Three electrons on a ring with a barrier

Three electrons (ħ = m = 1) move in the continuum on a ring of circumference 12, with −6 ≤ x ≤ 6, in the potential v(x) = 0.2χ[−0.25, 0.25], where χ is 1 on its interval and 0 elsewhere. They have the softened Coulomb repulsion w(r) = 2/√(r² + 0.0625) along the chord r = (12/π)|sin(πΔx/12)|. E is the lowest doublet without flux. What does a flux Φ of half a quantum do?

Bounds, including those on w and one-electron levels, are rounded outwards (lower ones down, upper ones up). Gaps come from the printed numbers.

The lowest one-electron levels are:
Φ | orbital | free wavenumber | energy to first order in v | certified at least
0 | 1 | 0 | 0 + 0.008 | 0.006
0 | 2, 3 | ±(1/6)π | 0.137 + 0.008 ± 0.008 | 0.137, 0.153
0 | 4, 5 | ±(1/3)π | 0.548 + 0.008 ± 0.008 | 0.548, 0.564
½ | 1, 2 | ±(1/12)π | 0.034 + 0.008 ± 0.008 | 0.034, 0.049
½ | 3, 4 | ±(1/4)π | 0.308 + 0.008 ± 0.008 | 0.308, 0.324
Dropping w gives E ≥ 2 × 0.006 + 0.137 = 0.149, and w ≥ w(12/π) ≥ 0.522 for each of three pairs raises that to 1.715.

A preliminary trial state gives E ≤ 2.43. Bazley's inequality w ≥ P[P(w + c)⁻¹P]⁻¹P − c holds for any projection P and shift c > 0. If P keeps the orbital products with energy under the cutoff 2.43 + 3c, all others stay at or above 2.43, and a finite matrix gives the bound. Projected singly, the pairs in the orbitals (1,1,2), even or odd under exchange, would trade means for harmonic means:
pair | number | ⟨w⟩ | 1/⟨1/(w + 0.15)⟩ − 0.15
(1,1) even | 1 | 1.386 | 0.851
(1,2) odd | 1.5 | 1.381 − 0.723 ≈ 0.658 | 0.618
(1,2) even | 0.5 | 1.381 + 0.723 ≈ 2.104 | 1.268
First order is about 0.149 + 1.386 + 1.5 × 0.658 + 0.5 × 2.104 ≈ 3.574. The cutoff 2.88 keeps 128 doublets and gives 2.423. The best trial state's main configurations in the first eight orbitals have these uncertified weights.
orbitals | energy | in that matrix's lowest state | in the best trial state
(1,1,2) | 2 × 0.006 + 0.137 = 0.149 | 0.5148 | 0.5118
(2,3,3) | 0.137 + 2 × 0.153 = 0.443 | 0.2197 | 0.2187
(1,2,5) | 0.006 + 0.137 + 0.564 = 0.707 | 0.1016 | 0.1017
(1,3,4) | 0.006 + 0.153 + 0.548 = 0.707 | 0.1004 | 0.1006
(3,4,5) | 0.153 + 0.548 + 0.564 = 1.265 | 0.0186 | 0.0195
(1,2,3) | 0.006 + 0.137 + 0.153 = 0.296 | 0.0104 | 0.0104
(2,4,4) | 0.137 + 2 × 0.548 = 1.233 | 0.0085 | 0.0089
all others | – | 0.0260 | 0.0284

Rayleigh–Ritz gives upper bounds, and gaps are relative to w's effect, 2.28.
c | cutoff | states | lower | upper | gap | time
0.15 | 2.88 | 128 | 2.4238 | 2.4270 | 0.14% | 50 ms
1 | 5.43 | 338 | 2.42500 | 2.42600 | 0.044% | 0.11 s
3 | 11.43 | 1060 | 2.42544 | 2.42570 | 0.011% | 0.76 s
At the fixed cutoff 5.43, c = 0.05 gives 2.42462, c = 0.5 gives 2.42484, c = 1 gives 2.42500 and c = 1.1 gives only the omitted states' 5.43 − 3 × 1.1 = 2.13. Altogether 2.42544 ≤ E ≤ 2.42570.

The same method encloses the other states.
state | bound without w | main orbitals and weight | lower | upper | minus E
lowest quartet at Φ = 0 | 0.296 | (1,2,3), 93% | 2.384433 | 2.384484 | [−0.041267, −0.040956]
lowest doublet at Φ = ½ | 0.117 | (1,1,2), 50% | 2.39178 | 2.39204 | [−0.03392, −0.03340]
lowest quartet at Φ = ½ | 0.391 | (1,2,3), 94% | 2.475398 | 2.475447 | [0.049698, 0.050007]
The flux raises the ground state by between 0.007296 and 0.007607. The ground state is a quartet at Φ = 0 and a doublet at Φ = ½.

Other repulsions give:
w | ground state at Φ = 0 | at Φ = ½ | shift
0.2/√(r² + 0.0625) | doublet [0.4568, 0.4581] | doublet [0.4242, 0.4256] | [−0.0339, −0.0312]
0.5/√(r² + 0.0625) | doublet [0.8340, 0.8361] | doublet [0.8011, 0.8031] | [−0.0350, −0.0309]
1/√(r² + 0.0625) | quartet [1.36147, 1.36177] | doublet [1.3555, 1.3567] | [−0.00627, −0.00477]
3/√(r² + 0.0625) | quartet [3.38532, 3.38549] | doublet [3.39538, 3.39563] | [0.00989, 0.01031]